Casimir inequalities for a spin-1 Heisenberg strip with two sites, two triangles and two squares per cell

Each cell n ∈ ℤ has spins aₙ and bₙ of length 1 (ħ = 1), and

H = Σₙ [aₙ·bₙ + aₙ·aₙ₊₁ − aₙ·bₙ₊₁ − bₙ·aₙ₊₂ − bₙ·bₙ₊₂].

Bound the ground-state energy per cell, e, in exact rationals by adding angular momenta.

Bounds and percentage ranges are rounded outwards (lower ends down, upper ends up), but a fraction's decimal after ≈ is rounded to the nearest. The gap and percentages come from the printed bounds.

Averaged over n, let x = ⟨aₙ·bₙ⟩, y = ⟨aₙ·aₙ₊₁⟩, z = ⟨aₙ·bₙ₊₁⟩, u = ⟨bₙ·aₙ₊₂⟩ and v = ⟨bₙ·bₙ₊₂⟩, so that e = x + y − z − u − v. A block here is two groups of spins, with one coupling inside each and one between them. The pairs in a group of total length A add up to [A(A + 1) − Σs(s + 1)]/2, and groups of lengths A ≥ B have a scalar product in [−B(A + 1), AB]. A block's lowest level is a linear inequality on the means, and a linear program combines these.

Single bonds give x ≥ −2, y ≥ −2, z ≤ 1, u ≤ 1 and v ≤ 1, so e ≥ −2 − 2 − 1 − 1 − 1 = −7.

Blocks of three spins:
- With a₃ + b₃ of length 0, 1 or 2, −b₁·(a₃ + b₃) + a₃·b₃ is at least 0 − 2 = −2, −1 − 1 = −2 or −2 + 1 = −1, so x − u − v ≥ −2 (the last optimum had −4).
- a₂·(a₁ + a₃) ≥ −1×(2 + 1), so y ≥ −3/2 (was −2).
Then e = (x − u − v) + y − z ≥ −2 − 3/2 − 1 = −9/2 = −4.5. An optimal point is x = −1, y = −3/2, z = 1, u = 0, v = 1. Such blocks of four, five or six gain nothing in x, y, z, u and v alone.

Bring in the uncoupled p = ⟨bₙ·aₙ₊₁⟩ and q = ⟨aₙ·aₙ₊₂⟩, which must cancel in the end:
- With a₁ + b₂ + a₃ of length 0, 1, 2 or 3, 3 a₂·(a₁ + b₂ + a₃) + a₁·b₂ + a₁·a₃ + b₂·a₃ is at least 0 − 3 = −3, −6 − 2 = −8, −9 + 0 = −9 or −12 + 3 = −9, so 3x + 6y + z + p + q ≥ −9.
- With a₂ + a₃ of length 0, 1 or 2, −b₁·(a₂ + a₃) + a₂·a₃ is at least 0 − 2 = −2, −1 − 1 = −2 or −2 + 1 = −1, so y − u − p ≥ −2.
- With b₁ + a₂ of length 0, 1 or 2, −2 b₃·(b₁ + a₂) + b₁·a₂ is at least 0 − 2 = −2, −2 − 1 = −3 or −4 + 1 = −3, so −2z − 2v + p ≥ −3.
- With b₂ + a₃ of length 0, 1 or 2, −2 a₁·(b₂ + a₃) + b₂·a₃ is at least 0 − 2 = −2, −2 − 1 = −3 or −4 + 1 = −3, so −2z + p − 2q ≥ −3.
Then e = (1/9)(3x + 6y + z + p + q) + (2/3)(x − u − v) + (1/3)(y − u − p) − (2/3)z + (1/6)(−2z − 2v + p) + (1/18)(−2z + p − 2q) ≥ −1 − 4/3 − 2/3 − 2/3 − 1/2 − 1/6 = −13/3 ≈ −4.3333. An optimal point is x = −1, y = −4/3, z = 1, u = 1/3, v = 2/3, p = 1/3, q = 2/3.

Bring in the uncoupled r = ⟨aₙ·aₙ₊₃⟩ and t = ⟨aₙ·bₙ₊₃⟩, which must cancel in the end:
- With a₂ + a₃ + b₃ of length 0, 1, 2 or 3, −2 b₁·(a₂ + a₃ + b₃) + a₂·a₃ + a₂·b₃ + a₃·b₃ is at least 0 − 3 = −3, −2 − 2 = −4, −4 + 0 = −4 or −6 + 3 = −3, so x + y + z − 2u − 2v − 2p ≥ −4.
- With a₃ + a₄ + b₄ of length 0, 1, 2 or 3, −2 a₁·(a₃ + a₄ + b₄) + a₃·a₄ + a₃·b₄ + a₄·b₄ is at least 0 − 3 = −3, −2 − 2 = −4, −4 + 0 = −4 or −6 + 3 = −3, so x + y + z − 2q − 2r − 2t ≥ −4.
- With a₁ + a₄ + b₄ of length 0, 1, 2 or 3, −2 b₂·(a₁ + a₄ + b₄) + a₁·a₄ + a₁·b₄ + a₄·b₄ is at least 0 − 3 = −3, −2 − 2 = −4, −4 + 0 = −4 or −6 + 3 = −3, so x − 2z − 2u − 2v + r + t ≥ −4.
- With a₃ + b₃ of length 0, 1 or 2, −2 b₁·(a₃ + b₃) + a₃·b₃ is at least 0 − 2 = −2, −2 − 1 = −3 or −4 + 1 = −3, so x − 2u − 2v ≥ −3.
Then e = (1/14)(x + y + z − 2u − 2v − 2p) + (1/7)(3x + 6y + z + p + q) + (1/14)(x + y + z − 2q − 2r − 2t) + (1/7)(x − 2z − 2u − 2v + r + t) + (2/7)(x − 2u − 2v) − z ≥ −2/7 − 9/7 − 2/7 − 4/7 − 6/7 − 1 = −30/7 ≈ −4.2857. An optimal point is x = −1, y = −9/7, z = 1, u = 9/28, v = 19/28, p = 5/14, q = 5/14, r = 9/28, t = 19/28.

All two-group blocks of up to six among nine consecutive spins (ordered a₁, b₁, a₂, …), with 16 unknowns, give e ≥ −424/99 ≈ −4.2828 from 9 inequalities, a separate certificate that is not printed. The uncoupled p, q, r and t were picked with hindsight, by trying subsets of the means in this program's certificate.

From above, take products of blocks in which two groups at full length are coupled to their least total spin. The projection theorem gives the moments, and a bond between blocks has their product. Periods of 1, 2, 3 and 4 cells were searched.
- Single spins, repeated every two cells: point a₁, b₂ up and b₁, a₂ down. Then x = −1, y = −1, z = 1, u = −1 and v = 1, so e ≤ −3.
- Pairs: nothing lower was found.
- Up to four spins, repeated every four cells: couple a₂ + b₃ + a₄ (spin 3) with a₃ to total spin 2, pointing down, so that, for example, ⟨a₂·a₃⟩ = −4/3, ⟨aᶻ₂⟩ = −8/9 and ⟨aᶻ₃⟩ = 2/3; point a₁, b₂, b₄ up and b₁ down. Then x = (−1 − 2×8/9 − 4/3)/4 = −37/36, y = (−2×8/9 − 2×4/3)/4 = −10/9, z = (2×1 + 2/3 + 8/9)/4 = 8/9, u = (−2/3 − 3×8/9)/4 = −5/6 and v = (2×8/9 + 2×1)/4 = 17/18, so e ≤ −113/36 ≈ −3.1389.

Numerically, locally translation-invariant density matrices on 7 spins certify e ≥ −3.892 (0.7 s for the best cluster tried), and a matrix-product state of bond dimension 32 certifies e ≤ −3.745 (2 s). The gap between the rational bounds −424/99 (from all two-group blocks) and −113/36 is 1.144, about 31% of |e| ≈ 3.745. By the numerical bounds, the rational lower bound's own error is 34 to 48% of that gap.

The matrix-product state has x = −1.252, y = −1.123, z = 0.947, u = −0.219, v = 0.643, p = 0.589, q = 0.543, r = −0.270 and t = 0.616 (uncertified). Its excess over −30/7, which includes its own error, is the sum of each inequality's slack times its multiplier:

inequality | slack | multiplier | product
x + y + z − 2u − 2v − 2p ≥ −4 | 0.546 | 1/14 | 0.039
3x + 6y + z + p + q ≥ −9 | 0.585 | 1/7 | 0.084
x + y + z − 2q − 2r − 2t ≥ −4 | 0.794 | 1/14 | 0.057
x − 2z − 2u − 2v + r + t ≥ −4 | 0.352 | 1/7 | 0.050
x − 2u − 2v ≥ −3 | 0.900 | 2/7 | 0.257
z ≤ 1 | 0.053 | 1 | 0.053

These products, from the rounded means, add up to 0.540.

With coupling J on the z, u and v bonds, e = x + y + Jz + Ju + Jv. Keep to coupled pairs. Other blocks then matter too:
- With a₁ + a₂ of length 0, 1 or 2, −b₂·(a₁ + a₂) + a₁·a₂ is at least 0 − 2 = −2, −1 − 1 = −2 or −2 + 1 = −1, so −x + y − z ≥ −2.
- a₂·(a₁ + b₂ + a₃) ≥ −1×(3 + 1), so x + 2y ≥ −4.

J | optimal x, y, z, u, v | e ≥
−4 to −2 | −1/2, −3/2, 1, 1/4, 1 | −2 + (9/4)J
−2 to −1/2 | −1, −3/2, 1, 0, 1 | −5/2 + 2J
−1/2 to 0 | −2, −1, 1, 1, −1 | −3 + J